A Landau-level droplet of four spin-polarized fermions at L = 26 with V₁, V₃ and V₅ repulsion: bounds from smaller clusters

Four spin-polarized fermions in the plane are restricted to one Landau level, with orbitals of angular momentum 0, 1, 2, … and total angular momentum L = 26, which leaves 108 states. A pair of relative angular momentum m (odd) has the energy V_m = 1 at m = 1, 0.5 at m = 3, 0.25 at m = 5 and 0 beyond. Bound the least interaction energy E.

Bounds are rounded outwards (lower ones down, upper ones up). Gaps come from the printed numbers.

The energy is Σ V_m n_m, where n_m ≥ 0 is the mean number of pairs with that m, so conditions on the n_m bound it from below. The m of the 6 pairs sum to 4/2 times the part of L that isn't in the centre of mass, so Σ m n_m ≤ 4·26/2 = 52, a mean m ≤ 26/3. That allows n₇ = 6, so it gives only E ≥ 0.

The guiding-centre structure factor at wave number √x is a mean square. Averaged over directions, that says S(x) = 2 exp(x/2) + Σ n_m L_m(x) ≥ 0, with Laguerre's L_m. With the first term rounded up, that optimum has S(0.5) ≈ 2.57 + 6·(−0.518) ≈ −0.5. Imposing it at 19 points up to x = 5 moves the optimum to n₇ ≈ 5.23, n₁₇ ≈ 0.608 and n₁₉ ≈ 0.161, and gains nothing.

Clusters give another bound. Let e_k(M) be the least energy of k particles with angular momentum M. Any k of the four have the same energy per pair as the whole, and a mean internal M ≤ 26(k − 1)/3, so the lower convex hull of e_k over all M ≤ 26 bounds that energy. Only M near the mean are listed, but the hull also takes in the others, bounded by diagonalization or by the hull for k − 1.
k = 3, mean M ≤ 52/3: for M = 13 to 22, e₃ ≥ 0.4657, 0.4657, 0.1751, 0.1751, 0.1751, 0.0368, 0.0368, 0.0368, 0, 0. The hull rests on M = 15 and 18, so E ≥ (6/3)·[(2/9)·0.1751 + (7/9)·0.0368] ≥ 0.13.

From above, the best single configuration, in the orbitals 5, 6, 7, 8, has n₁, n₃, …, n₁₅ ≈ 0.55, 0.70, 0.74, 0.75, 0.78, 1.06, 1.02, 0.39 and, from all its unrounded n_m, E ≤ 1.09. Diagonalization gives 0.02, 0.36, 1.28, 1.80, 0.86, 0.48, 0.38, 0.34 and E ≤ 0.52.
bound | largest matrix | E ≥ | gap/0.52 | time
pairs | 1 | 0.00 | 100% | –
pairs and S(x) | 1 | 0.00 | 100% | 3 ms
k = 3 | 40 | 0.13 | 75% | 10 ms

For L = 23 to 28, the best of these methods, rerun at each L, put E in [0.31, 0.89], [0.25, 0.82], [0.19, 0.82], [0.13, 0.52], [0.07, 0.52], [0.05, 0.51].